Ising model on the hyperkagome lattice, with J₁, J₂, J₂′, Y and h

The infinite hyperkagome lattice has sites (1,−1,−1), (2,0,−1), (−1,1,−1), (1,0,0), (0,1,0), (−1,2,0), (−1,−1,1), (0,0,1), (2,2,1), (0,−1,2), (2,1,2), (1,2,2), repeated with periods (4,0,0), (0,4,0) and (0,0,4), with metric R² = x² + y² + z². Each site has a spin σ = ±1, and H = Σ J σᵢσⱼ + Σ Y σᵢσⱼσₖσₗ − Σ h σᵢ, counting each pair once, with couplings labelled by symmetry class. Y acts on every image of the tetrahedron (1,0,0), (0,1,0), (−1,−1,1), (0,0,1) (2 per site).

class | R² | example | pairs per site
1 | 2 | (1,0,0) to (0,1,0) | 2
2 | 6 | (2,0,−1) to (0,1,0) | 2
2′ | 6 | (1,0,0) to (−1,−1,1) | 1

Bound the ground-state energy per site, E₀, for (J₁, J₂, J₂′, Y, h) = (3, 2, 1, 1, 9), (6, 2, −1, −1, 1) and (4, 1, −2, 1, 2).

With spatial averages M = ⟨σ⟩, C = ⟨σᵢσⱼ⟩ and U = ⟨σᵢσⱼσₖσₗ⟩, the energy per site is E = 2J₁C₁ + 2J₂C₂ + J₂′C₂′ + 2YU − hM. An inequality that holds in every state of a small cluster can be averaged over all the cluster's symmetry images. That makes it a linear constraint on these moments in any configuration, periodic or not. Below, a, b, c, … are the values on a cluster's sites, in order, and brackets give the classes of their pairs. Each step adds a constraint that the last optimum violates, and minimizes E again. The steps were picked from a wider search, with the final certificate known.

For (3, 2, 1, 1, 9), E = −9M + 6C₁ + 4C₂ + C₂′ + 2U. Term by term, E ≥ −22 at the moments (M, C₁, C₂, C₂′, U) = (1, −1, −1, −1, −1).
On the pair a (1,0,0), b (0,1,0) [in class 1], L₁ = ⟨(1−a)(1−b)⟩ = 1 − 2M + C₁ ≥ 0. It was −2 at the last optimum; now linear programming gives E ≥ −13 at (0, −1, −1, −1, −1).
On the triangle a (1,0,0), b (0,1,0), c (−1,−1,1) [ab in class 1; bc in 2; ac in 2′], ⟨(a+b+c)²⟩ = 3 + 2C₁ + 2C₂ + 2C₂′ ≥ 1, as the sum is odd, so L₂ = 1 + C₁ + C₂ + C₂′ ≥ 0. It was −2; now E ≥ −11 at (0, −1, −1, 1, −1).
On (2,0,−1), (1,0,0), (0,1,0) [ab, bc in 1; ac in 2], (a+b+c)² ≥ 1 gives L₃ = 1 + 2C₁ + C₂ ≥ 0. It was −2; now E ≥ −21/2 at (1/2, 0, −1, 0, −1).
On (2,0,−1), (0,1,0) [in class 2], L₄ = ⟨(1−a)(1−b)⟩ = 1 − 2M + C₂ ≥ 0. It was −1; now E ≥ −26/3 at (1/3, −1/3, −1/3, −1/3, −1).
On the tetrahedron a (1,0,0), b (0,1,0), c (−1,−1,1), d (0,0,1) [ab, ad, bd, cd in 1; bc in 2; ac in 2′], ⟨(a+b+c+d−1)²⟩ = 5 − 8M + 8C₁ + 2C₂ + 2C₂′ ≥ 1, so L₅ = 2 − 4M + 4C₁ + C₂ + C₂′ ≥ 0. It was −4/3; now E ≥ −22/3 at (1/3, −1/3, −1/3, 1, −1).
On the tetrahedron a (1,0,0), b (0,1,0), c (−1,−1,1), d (0,0,1) [ab, ad, bd, cd in 1; bc in 2; ac in 2′; abcd in U], ⟨(1−a)(1−b)(1−c)(1−d) + (1+a)(1+b)(1+c)(1+d)⟩ = 2 + 8C₁ + 2C₂ + 2C₂′ + 2U, so L₆ = 1 + 4C₁ + C₂ + C₂′ + U ≥ 0. It was −2/3; now E ≥ −33/5 at (2/5, −1/5, −1/5, 1, −1).
On the sites of L₆, ⟨(1−a)(1−b)(1+c)(1+d) + (1+a)(1+b)(1−c)(1−d)⟩ = 2 − 2C₂ − 2C₂′ + 2U, so L₇ = 1 − C₂ − C₂′ + U ≥ 0. It was −4/5; now E ≥ −13/2 at (1/2, 0, 0, 0, −1).
The certificate is E + 13/2 = (3/2)L₁ + 3L₄ + (9/8)L₆ + (1/8)L₇ + (3/4)(1 + U), in which no term is negative. From above, a search of periodic cells suggests σ = −1 only where x + y − z ≡ 3 mod 4 (12-site cell). Per cell 12 of 24, 12 of 24 and 6 of 12 pairs are antiparallel, which matches the optimum, so E₀ = −13/2.
Relative to the ordering energy (a uniformly random configuration’s energy minus this one’s), 13/2, the gap went 238%, 100%, 69%, 62%, 33%, 13%, 1.5%, 0, and dropping one constraint reopens it to 54% (L₄), 12% (L₆) or 1.5% (L₇). Dropping just L₁ costs nothing. For general couplings the multipliers are (2J₂′ + h − 4J₂)/2 on L₁, 2J₂ − J₂′ on L₄, (4J₁ + 4J₂ − 2J₂′ − h)/8 on L₆, (4J₁ + 4J₂ − 10J₂′ − h)/8 on L₇ and (6J₂′ + 8Y + h − 4J₁ − 4J₂)/4 on (1 + U). Varying h alone, the proof holds for 6 ≤ h ≤ 10.

For (6, 2, −1, −1, 1), E = −M + 12C₁ + 4C₂ − C₂′ − 2U. With L₁ to L₇, E ≥ −11 at (0, −1, 1, 1, 1).
On (1,0,0), (0,1,0), (0,0,1) [all pairs in class 1], (a+b+c)² ≥ 1 gives L₈ = 1 + 3C₁ ≥ 0. It was −2; now E ≥ −26/3 at (1/3, −1/3, −1/3, 1, 1).
On the sites of L₆, ⟨(1−a)(1+b)(1+c)(1+d) + (1+a)(1−b)(1−c)(1−d)⟩ = 2 + 2C₂ − 2C₂′ − 2U, so L₉ = 1 + C₂ − C₂′ − U ≥ 0. It was −4/3; now E ≥ −7 at (0, −1/3, −1/3, −1/3, 1).
The certificate is E + 7 = (5/2)L₃ + (1/4)L₅ + 2L₈ + (5/4)L₉ + (3/4)(1 − U). Take σ = −1 only where x ≡ 0 mod 2 (12-site cell). Per cell 16 of 24, 16 of 24 and 8 of 12 pairs are antiparallel, which matches the optimum, so E₀ = −7.
Relative to the ordering energy, 7, the gap went 57%, 24%, 0, and dropping one constraint reopens it to 4.8% (L₅), 57% (L₈) or 24% (L₉). Dropping just L₃ costs nothing. As C₂ = −1/3 + L₃ − (2/3)L₈, any configuration within ε of E₀ has −1/3 − (1/3)ε ≤ C₂ ≤ −1/3 + (2/5)ε.

For (4, 1, −2, 1, 2), E = −2M + 8C₁ + 2C₂ − 2C₂′ + 2U. With L₁ to L₉, E ≥ −20/3 at (1/3, −1/3, −1/3, 1, −1/3).
On a (2,1,−2), b (1,−1,−1), c (2,0,−1), d (3,1,−1), e (1,0,0), f (0,1,0), g (4,1,0), k (3,2,0), l (0,0,1), m (2,2,1), o (3,3,1), p (2,1,2), r (1,2,2), add these lines, whose means follow the arrows:
  −2(a + b + g + l + o + r) − 6(c + k) − 8(d + e + m) → −48M
  6(ce + km) + 4(cd + dk) + 2(bc + be + ef + el + ko + mo + mp + mr) + ad + dg − (ac + gk) → 36C₁
  6(de + dm) + 3(ak + cf + cg + kp) + 2(bl + or) → 28C₂
  −2(ae + gm) − 4ck → −8C₂′
  6em − 3(fr + lp) → 0, in a further class 2‴, with R² = 6
  2(cm + ek) − 2(af + gp) → 0, in a further class 3, with R² = 8
  2ag − (cl + kr) → 0, in a further class 3′, with R² = 8
  acdk + cdgk → 2U
Over 2¹³ states the least sum is −38, so L₁₀ = 19 − 24M + 18C₁ + 14C₂ − 4C₂′ + U ≥ 0. It was −4; now E ≥ −19/3 at (1/6, −1/3, −1/3, 1, −1/3).
The certificate is E + 19/3 = (5/2)L₃ + (1/8)L₆ + (43/24)L₇ + (1/3)L₈ + (1/12)L₁₀. Take σ = −1 only where 2x + y ≡ 1, 2 mod 4 (12-site cell). Per cell 16 of 24, 16 of 24 and 0 of 12 pairs are antiparallel, and the moments are (0, −1/3, −1/3, 1, −1/3), so −19/3 ≤ E₀ ≤ −6. The gap, (1/12)·4 = 1/3, comes from L₁₀ = 4. The search did not close it.
Relative to the ordering energy, 6, the gap went 11%, 5.6%, and dropping one constraint widens it to 7.4% (L₆), 13% (L₇), 8.3% (L₈) or 11% (L₁₀). Dropping just L₃ costs nothing.

The searches whose results were kept took 0.7 s.